Weighted clusters for the spin-1/2 Heisenberg model in a field on the diamond lattice, h = 1.5

Spins 1/2 sit on the infinite diamond lattice. Its 3D cell has two sites (A1, A2), and A2(1,0,0) is A2 shifted by (1,0,0) cells. Each cell's four bonds are equivalent, with J = 1: A1–A2, A1–A2(1,0,0), A1–A2(0,1,0), A1–A2(0,0,−1).
H = Σ J Sᵢ·Sⱼ − h Σ Sᶻᵢ counts each bond once, with h = 1.5 and ħ = 1. Bound the ground-state energy per site, e.

Bounds are rounded outwards (lower ones down, upper ones up), and a tiny safety margin can shift even round values. Unless stated otherwise, gaps and percentages come from the printed numbers.

Let c be the mean of ⟨S·S⟩ over the bonds and m that of ⟨Sᶻ⟩ over the sites. Then e = 2c − 1.5 m. Let each bond take the field 0.375 |J| from each end. One bond splits by its total Sᶻ, with levels −0.75, 0.25, −0.125, 0.625. Term by term, e ≥ −2 × 0.75 = −1.5000.

Any state bounds e from above. These repeat a unit along the given cell vectors, perhaps with commuting or disjoint gates on top, so that interval arithmetic can evaluate them on the infinite lattice.
optimized unit | repeated by | e ≤
two unentangled spins | (1,0,0) (0,1,0) (0,0,1) | −0.6406
two spins with 4 commuting gates exp(−iθSᶻSᶻ), one a bond, in local axes | (1,0,0) (0,1,0) (0,0,1) | −0.7433
one 16-site cluster | (2,−1,0) (1,0,2) (0,2,0) | −0.7146
one 14-site cluster joined by three 4-site and one 2-site gate | (2,−1,0) (1,0,2) (0,2,1) | −0.7524

For Anderson's cluster bound, spread one cell's total couplings, 4 for c and −3 for m, over the matching terms in a cluster, to make an operator W. Averaged over its symmetry copies, ⟨W⟩ = 2e in the ground state, so e ≥ λ/2 for its lowest eigenvalue λ. The weights can be tuned, and other terms added with weights that cancel over equivalent places, since neither changes that average. These are six of 24 clusters tried with tuned weights, each the best trade-off of bound and simplicity in its size range, except IV, picked as a weaker contrast:
I, A1 with its four neighbours: A1, A2, A2(1,0,0), A2(0,1,0), A2(0,0,−1)
II, a bond with its six neighbours: A1, A2, A1(−1,0,0), A1(0,−1,0), A1(0,0,1), A2(1,0,0), A2(0,1,0), A2(0,0,−1)
III, A1 with three of its four neighbours and six further sites: A1, A2(1,0,0), A2(0,1,0), A2(0,0,−1), A1(1,−1,0), A1(−1,1,0), A1(1,0,1), A1(−1,0,−1), A1(0,1,1), A1(0,−1,−1)
IV, A1 with three of its four neighbours and six further sites: A1, A2(1,0,0), A2(0,1,0), A2(0,0,−1), A1(1,0,0), A1(0,1,0), A1(0,0,−1), A2(1,1,0), A2(1,0,−1), A2(0,1,−1)
V, A1 with its four neighbours and six further sites: A1, A2, A2(1,0,0), A2(0,1,0), A2(0,0,−1), A1(−1,0,0), A1(0,−1,0), A1(0,0,1), A1(1,0,0), A1(0,1,0), A1(0,0,−1)
VI, A1 with its four neighbours and nine further sites: A1, A2, A2(1,0,0), A2(0,1,0), A2(0,0,−1), A1(1,0,0), A1(0,1,0), A1(0,0,−1), A1(1,−1,0), A1(−1,1,0), A1(1,0,1), A1(−1,0,−1), A1(0,1,1), A1(0,−1,−1)

The table has certified lower bounds on e, with the number of free weights in brackets. The gap is from a row's best bound to the best trial state's energy, relative to that energy's magnitude, 0.7524.
cluster | sites | bonds | equal weights | tuned weights | added pair terms | added three-site terms | gap | seconds
I | 5 | 4 | −1.2001 | −0.8590 (1) | none free | none free | 14% | 0.2
II | 8 | 7 | −1.0912 | −0.8386 (2) | −0.8148 (6) | −0.8126 (13) | 8.0% | 1
III | 10 | 9 | −1.1078 | −0.8671 (3) | −0.8529 (11) | −0.8497 (42) | 13% | 5
IV | 10 | 12 | −0.9377 | −0.8795 (1) | −0.8514 (3) | −0.8483 (12) | 13% | 2
V | 11 | 10 | −1.0505 | −0.8294 (7) | −0.8025 (27) | −0.7973 (101) | 6.0% | 48
VI | 14 | 13 | −1.0797 | −0.8113 (7) | −0.7861 (35) | not run | 4.5% | 35
On VI, tuned weights close 82% of the gap from −1.0797 and added pair terms 7.7%. The 8 sites of II beat the 10 of III by 0.0371.

Number the sites of VI from 1 to 14. Each row's terms share its weight evenly.
for | terms | equal weight | mean in a ground state of that W | tuned weight
c | 1–2 | 4/13 | 0.153 | 0.404
c | 1–3, 1–4, 1–5 | 12/13 | −0.321 | 1.959
c | 3–6, 4–7, 5–8 | 12/13 | −0.381 | 0.546
c | 3–9, 3–11, 4–10, 4–13, 5–12, 5–14 | 24/13 | −0.381 | 1.091
m | 1 | −3/14 | 0.376 | −1.011
m | 2 | −3/14 | 0.492 | −0.135
m | 3, 4, 5 | −9/14 | −0.290 | −1.398
m | 6, 7, 8 | −9/14 | 0.445 | −0.152
m | 9, 10, 11, 12, 13, 14 | −9/7 | 0.445 | −0.304
Equal weights let m be −0.290 on site 3 but 0.492 on the equivalent site 2. Tuning gives these two terms the weights −0.47 and −0.14, and both means become 0.139 in a mixture of the tuned W's lowest states. For total Sᶻ = −1, 0, 1, 2, 3, W's lowest levels are −1.5966, −1.6134, −1.6226, −1.6225, −1.6088, and no other sector goes below the least of them. With these rounded weights, interval Cholesky factorization proves W ≥ −1.6227, so e ≥ −0.8114. The table's −0.8113 comes from a separate certificate, with the weights tuned to seven decimals.

That optimum still tells apart operators that the lattice makes equivalent. Added terms equalize the sets (a), (b) and (c) in turn, each the best of up to four tried, using 16 of the 28 further free weights.
set | added terms | mean just before its turn | weight
(a) | SˣSˣ + SʸSʸ on 1–6, 1–7, 1–8 | 0.172 | −0.048
(a) | SˣSˣ + SʸSʸ on 1–9, 1–10, 1–11, 1–12, 1–13, 1–14 | 0.172 | −0.678
(a) | SˣSˣ + SʸSʸ on 2–3, 2–4, 2–5 | 0.196 | 0.197
(a) | SˣSˣ + SʸSʸ on 3–4, 3–5, 4–5 | 0.167 | −0.285
(a) | SˣSˣ + SʸSʸ on 6–7, 6–8, 7–8 | 0.227 | 0.057
(a) | SˣSˣ + SʸSʸ on 6–9, 6–11, 7–10, 7–13, 8–12, 8–14 | 0.251 | 0.474
(a) | SˣSˣ + SʸSʸ on 9–11, 10–13, 12–14 | 0.251 | 0.266
(a) | SˣSˣ + SʸSʸ on 9–14, 10–12, 11–13 | 0.227 | 0.017
(b) | Sᶻ₁Sᶻ₆, Sᶻ₁Sᶻ₇, Sᶻ₁Sᶻ₈ | 0.023 | −0.006
(b) | Sᶻ₁Sᶻ₉, Sᶻ₁Sᶻ₁₁, Sᶻ₁Sᶻ₁₃, Sᶻ₁Sᶻ₁₀, Sᶻ₁Sᶻ₁₂, Sᶻ₁Sᶻ₁₄ | 0.023 | −0.403
(b) | Sᶻ₂Sᶻ₃, Sᶻ₂Sᶻ₄, Sᶻ₂Sᶻ₅ | 0.043 | 0.289
(b) | Sᶻ₃Sᶻ₄, Sᶻ₃Sᶻ₅, Sᶻ₄Sᶻ₅ | 0.018 | −0.102
(b) | Sᶻ₆Sᶻ₇, Sᶻ₆Sᶻ₈, Sᶻ₇Sᶻ₈ | 0.009 | −0.001
(b) | Sᶻ₆Sᶻ₁₁, Sᶻ₇Sᶻ₁₃, Sᶻ₆Sᶻ₉, Sᶻ₇Sᶻ₁₀, Sᶻ₈Sᶻ₁₂, Sᶻ₈Sᶻ₁₄ | 0.056 | 0.149
(b) | Sᶻ₉Sᶻ₁₁, Sᶻ₁₀Sᶻ₁₃, Sᶻ₁₂Sᶻ₁₄ | 0.061 | 0.1
(b) | Sᶻ₁₀Sᶻ₁₂, Sᶻ₁₁Sᶻ₁₃, Sᶻ₉Sᶻ₁₄ | 0.008 | −0.026
(c) | SˣSˣ + SʸSʸ on 2–9, 2–10, 2–11, 2–12, 2–13, 2–14 | −0.200 | −0.199
(c) | SˣSˣ + SʸSʸ on 3–7, 3–8, 4–6, 4–8, 5–6, 5–7 | −0.178 | 0.19
(c) | SˣSˣ + SʸSʸ on 3–13, 3–14, 4–11, 4–12, 5–9, 5–10 | −0.178 | 0.009
The nine earlier weights are now 0.434, 1.74, 0.625, 1.201, −0.906, −0.14, −1.471, −0.182, −0.301. With this rounding, W ≥ −1.5764, so e ≥ −0.7882, a gain of 0.0232. With unrounded weights, the three steps bring 70%, 26% and 5% of the gain (101% in all, owing to rounding). The table's −0.7861 comes from a separate certificate, with all 35 free weights tuned to seven decimals.

The best lower bound is the table's entry for VI with added pair terms, whose certificate isn't printed. So −0.7861 ≤ e ≤ −0.7524, which is 0.1118 to 0.1455 below the unentangled state's −0.6406. Diagonalizing 16 sites with periods (2,−1,0) (1,0,2) (0,2,0) gives an uncertified −0.7817.
uncertified mean | optimum of cluster VI | best trial state | difference × coefficient in e
c | −0.2874 | −0.2680 | 0.0388
m | 0.1408 | 0.1442 | −0.0051
The last column adds up to 0.0337, which is cluster VI's gap.

Retuning cluster V, without added terms, at other values of h gives these bounds, beside its uncertified means:
h | e ≥ | c | m
0 | −0.7342 | −0.37 | 0.00
0.5 | −0.7443 | −0.36 | 0.04
1 | −0.7750 | −0.35 | 0.08
2 | −0.9063 | −0.27 | 0.18
2.5 | −1.0110 | −0.22 | 0.23
3.5 | −1.3006 | −0.03 | 0.36
Used as a trial state at another h, the original ground state has energy e + (−m)(h − 1.5), which can't be below that row's bound. Since e ≤ −0.7524, h = 2.5 gives m ≤ (−1.0110 + 0.7524)/(−1) ≤ 0.259 and h = 0 gives m ≥ (−0.7342 + 0.7524)/1.5 ≥ 0.012.